One hole at infinite repulsion on a strip of three triangles

Four electrons, at most one to a site, move with the hopping T for each spin, whose one-particle matrix is also called T. For this Hamiltonian H, enclose the lowest eigenvalue E₀, and compare it with the fully polarized states, for
  (a) T = −(2c₁†c₂ + c₁†c₃ + 2c₂†c₃ + c₂†c₄ + 2c₃†c₄ + c₃†c₅ + 2c₄†c₅ + h.c.)
  (b) T = −(c₁†c₂ + c₁†c₃ + c₂†c₃ + c₂†c₄ + c₃†c₄ + c₃†c₅ + c₄†c₅ + h.c.)
  (c) T = −(2c₁†c₂ + 3c₁†c₃ + 3c₂†c₃ + c₂†c₄ + 3c₃†c₄ + 3c₃†c₅ + 2c₄†c₅ + h.c.)
  (d) T = (3c₁†c₂ + 2c₁†c₃ + 2c₂†c₃ + c₂†c₄ + 2c₃†c₄ + 2c₃†c₅ + 3c₄†c₅ + h.c.)

Bounds are rounded outwards (lower ones down, upper ones up). Percentages come from the rounded numbers as printed.

(a) Split a state by the hole's site. Each hop maps one part unitarily onto another, so by Cauchy–Schwarz the energy is at least that of one particle whose amplitudes are the parts' norms, with every hopping negative (Nagaoka). For a positive vector, the least ratio of image to vector bounds that matrix from below. The negative hoppings map (13, 19, 22, 19, 13) to (−60, −89, −102, −89, −60), so E₀ ≥ −89/19 ≥ −4.6843.

Among polarized electrons the hole moves with −T. For the hole's amplitudes x in a polarized state, xᵀ(3 − T)x = (1/3)(3x₁ + 2x₂ + x₃)² + (1/3)(x₃ + 2x₄ + 3x₅)² + (1/15)(5x₂ + 4x₃ + 3x₄)² + (4/15)(x₃ + 2x₄)² + x₃², so no polarized state lies below −3.

Pair the electrons instead, in singlets (i,j) = (c†ᵢ↑c†ⱼ↓ + c†ⱼ↑c†ᵢ↓)/√2, and add up one pairing for each site of the hole:
hole | singlets | amplitude a
1 | (2,3)(4,5) | 4
2 | (1,3)(4,5) | 5
3 | (1,2)(4,5) | 7
4 | (1,2)(3,5) | 5
5 | (1,2)(3,4) | 4
A hop moves one end of a singlet, and each loop of 2k sites by which two pairings differ gives their overlap a factor (−½)ᵏ⁻¹. The hops have the overlaps 1 on 1–2, 1–3, 2–3, 3–4, 3–5, 4–5; −1/2 on 2–4. So ⟨H⟩ = −2Σ |Tᵢⱼ|·overlap·aᵢaⱼ/Σ aᵢ² = −2(40 + 28 + 70 − 25/2 + 70 + 28 + 40)/131 = −527/131 ≤ −4.0229, and no ground state is fully polarized.

Hence −4.6843 ≤ E₀ ≤ −4.0229, a gap of 16% of the trial energy's depth below the spectrum's mean (at 0). Numerically (uncertified) E₀ ≈ −4.2153, so the lower bound has 71% of the slack.

(b) The negative hoppings map (12, 16, 19, 16, 12) to (−35, −47, −56, −47, −35), so E₀ ≥ −56/19 ≥ −2.9474.

For the hole's amplitudes x in a polarized state, xᵀ(2 − T)x = (1/2)(2x₁ + x₂ + x₃)² + (1/2)(x₃ + x₄ + 2x₅)² + (1/4)(x₂ + 2x₃ + x₄)² + (1/20)(5x₂ + 3x₄)² + (4/5)x₄², so no polarized state lies below −2.

Pair the electrons instead:
hole | singlets | amplitude a
1 | (2,3)(4,5) | 3
2 | (1,3)(4,5) | 3
3 | (1,2)(4,5) | 5
4 | (1,2)(3,5) | 3
5 | (1,2)(3,4) | 3
The hops have the overlaps 1 on 1–2, 1–3, 2–3, 3–4, 3–5, 4–5; −1/2 on 2–4. So ⟨H⟩ = −2(9 + 15 + 15 − 9/2 + 15 + 15 + 9)/61 = −147/61 ≤ −2.4098, and no ground state is fully polarized.

Hence −2.9474 ≤ E₀ ≤ −2.4098, a gap of 22% of the trial energy's depth below the spectrum's mean (at 0). Numerically E₀ ≈ −2.5877, so the lower bound has 67% of the slack.

(c) The negative hoppings map (10, 11, 17, 11, 10) to (−73, −82, −126, −82, −73), so E₀ ≥ −82/11 ≥ −7.4546.

For the hole's amplitudes x in a polarized state, xᵀ(5 − T)x = (1/5)(5x₁ + 2x₂ + 3x₃)² + (1/5)(3x₃ + 2x₄ + 5x₅)² + (1/35)(9x₂ + 7x₃ + 9x₄)² + (2/1155)(33x₂ − 23x₄)² + (32/33)x₄², so no polarized state lies below −5.

Pair the electrons instead:
hole | singlets | amplitude a
1 | (2,3)(4,5) | 3
2 | (1,3)(4,5) | 3
3 | (1,2)(4,5) | 5
4 | (1,2)(3,5) | 3
5 | (1,2)(3,4) | 3
The hops have the overlaps 1 on 1–2, 1–3, 2–3, 3–4, 3–5, 4–5; −1/2 on 2–4. So ⟨H⟩ = −2(18 + 45 + 45 − 9/2 + 45 + 45 + 18)/61 = −423/61 ≤ −6.9344, and no ground state is fully polarized.

Hence −7.4546 ≤ E₀ ≤ −6.9344, a gap of 7.5% of the trial energy's depth below the spectrum's mean (at 0). Numerically E₀ ≈ −6.9959, so the lower bound has 88% of the slack.

(d) The negative hoppings map (8, 9, 11, 9, 8) to (−49, −55, −68, −55, −49), so E₀ ≥ −68/11 ≥ −6.1819.

Here −T already has only negative hoppings, so a polarized state is a ground state. The amplitudes (5, 6, 7, 6, 5) go to (−32, −35, −44, −35, −32), and ⟨H⟩ = −1048/171 ≤ −6.1286.

Hence −6.1819 ≤ E₀ ≤ −6.1286, a gap of 0.87% of the trial energy's depth below the spectrum's mean (at 0). Numerically E₀ ≈ −6.1364, so the lower bound has 85% of the slack.